The two lowest [3,1]Pᵉ levels of four electrons on a many-valley donor of charge 10, by Lehmann's method

In an isotropic effective-mass model, four electrons with spin and valley labels are bound to a fixed charge Z = 10. In the continuum and in effective hartree, H = Σᵢ(pᵢ²/2 − 10/rᵢ) + Σᵢ<ⱼ 1/rᵢⱼ. The sector [3,1]Pᵉ has an orbital function of Young symmetry [3,1] (three electrons can share an orbital, but not four), L = 1 and even parity, with multiplets at E₁ ≤ E₂ ≤ …. Enclose E₁ and E₂.

Bounds and ranges are rounded outwards (lower ends down, upper ends up), with c and η rounded up. Gaps and the last table's ranges come from the printed numbers.

For a large nuclear charge Z, first-order perturbation theory gives:
order as Z → ∞ | configuration | energy | at Z = 10
1 | 1s²2p² | −(5/4)Z² + 1.7944Z | −107.06
2 | 1s²2p3p | −(85/72)Z² + 1.4022Z | −104.03
3 | 1s²2p3p | −(85/72)Z² + 1.4534Z | −103.52

Lehmann's method needs a proved count of the [3,1]Pᵉ levels below some ρ. Bazley's inequality 1/r₁₂ ≥ P(P r₁₂ P)⁻¹P gives solvable Hamiltonians below H, where P projects on pairs from a set of hydrogenic and compact Slater-type orbitals. All omitted orbitals of each l are lowered to the first of them (marked ≥) and feel no repulsion, so the lowest state that uses one is infinitely degenerate, and caps every bound.
orbitals | states | cap (core + omitted orbitals) | E₁ ≥ | E₂ ≥ | E₃ ≥
no repulsion | – | – | −125 | −118.056 | −118.056
1s, 2p–3p | 17 | [2,1]P° + ≥4p at −107.154 | −111.100 | −107.154 | −107.154
1s, 2p–4p, 3d + 9 compact | 6589 | [2,1]P° + ≥5p at −104.334 | −109.025 | −105.312 | −105.037
1s, 2p–4p, 3d + 14 compact | 20365 | [2,1]P° + ≥5p at −104.258 | −108.890 | −105.213 | −104.930
1s, 2p–5p, 3d + 14 compact | 25930 | [2,1]P° + ≥6p at −103.643 | −108.880 | −105.197 | −104.913
1s, 2p–6p, 3d + 14 compact | 32627 | [2,1]P° + ≥7p at −103.273 | −108.874 | −105.190 | −104.905
1s, 2p–7p, 3d + 14 compact | 40627 | [2,1]P° + ≥8p at −103.033 | −108.871 | −105.185 | −104.901

From above, 500 Gaussians exp(−Σ aᵢⱼ rᵢ·rⱼ) times one component of u × v, with u and v linear in the rᵢ, projected on [3,1]Pᵉ, give E₁ ≤ −108.62059 and E₂ ≤ −104.9882. E₁ and E₂ are at least 3.4 apart; E₂ and E₃ are at least 0.087 apart. So exactly two levels lie below ρ = −104.901.

If (H − x)(H − ρ)/(H + c) is negative on a j-dimensional trial space, with H + c > 0, at least j levels lie between x and ρ. For normalized Ritz vectors ψᵢ with values Uᵢ, the inverse is needed only on Rᵢ = (H − Uᵢ)ψᵢ, and only from above (Goerisch). Split H into kinetic and potential energy, T + V. In this sector H ≥ −108.871, so a dilation gives 0.84T + V ≥ −108.871/0.84. Hence H + c ≥ 0.16(T + 40) for c = 136.1 ≥ 0.16 × 40 + 108.871/0.84. Heat kernels then give a matrix η ≥ ⟨Rᵢ,(T + 40)⁻¹Rⱼ⟩. As (ρ + c)/0.16 ≤ 195, level i loses about 195ηᵢᵢ/(ρ − Uᵢ) while that is well below the spacings. Otherwise a higher vector's loss can drag down the levels beneath it. The proved bounds solve the whole 2×2 problem, in ball arithmetic.
15 Gaussians (3.3 s): U = −108.196, −104.366. The last isn't below ρ, so this count gives no lower bound.
50 Gaussians (15 s): U = −108.568, −104.899. The last isn't below ρ, so this count gives no lower bound.
180 Gaussians (120 s):
  U₁ = −108.618, ‖R₁‖² = 275, η₁₁ = 0.00246, proved E₁ ≥ −111.07
  U₂ = −104.9847, ‖R₂‖² = 360, η₂₂ = 0.00325, proved E₂ ≥ −108.75
500 Gaussians (970 s):
  U₁ = −108.62059, ‖R₁‖² = 86.0, loss ≈ 195 × 1.55×10⁻⁴/3.72 = 0.0081, proved E₁ ≥ −108.62868
  U₂ = −104.9882, ‖R₂‖² = 103, loss ≈ 195 × 2.13×10⁻⁴/0.0872 = 0.48, proved E₂ ≥ −105.456

Lower bounds with 500 Gaussians, and gaps relative to binding energies of about 6.52 and 2.89:
method | E₁ | E₂
comparison Hamiltonian | −108.871 (3.8%) | −105.185 (6.8%)
Lehmann without the weight 1/(H + c) | −1285 (18000%) | −131.8 (928%)
one vector, ρ = the next comparison level | −108.62926 (0.13%) | −105.456 (16%)
one vector, ρ = the bound just proved for the level above | −108.62989 (0.14%) | −105.456 (16%)
both vectors together | −108.62868 (0.12%) | −105.456 (16%)
For E₁, moving ρ from −105.185 to −104.901 by including the higher vector narrows the gap by a factor of 1.1.

A core with L = 0 and even parity can't couple with a free electron to Pᵉ. The [3,1]Pᵉ continuum starts at the lowest [2,1]P° level of three electrons, which a separate calculation puts in [−102.1016, −102.1013]. The best enclosures follow, with each binding energy also written as 24.5/ν². The last two columns are the trial states', and uncertified.
i | Eᵢ | Eᵢ − E₁ | binding | ν | ⟨Σrᵢ⟩ | repulsion
1 | [−108.62868, −108.62059] | 0 | [6.5189, 6.5274] | [1.9373, 1.9387] | 1.62 | 14.82
2 | [−105.185, −104.9882] | [3.43, 3.65] | [2.88, 3.09] | [2.81, 2.92] | 2.61 | 12.10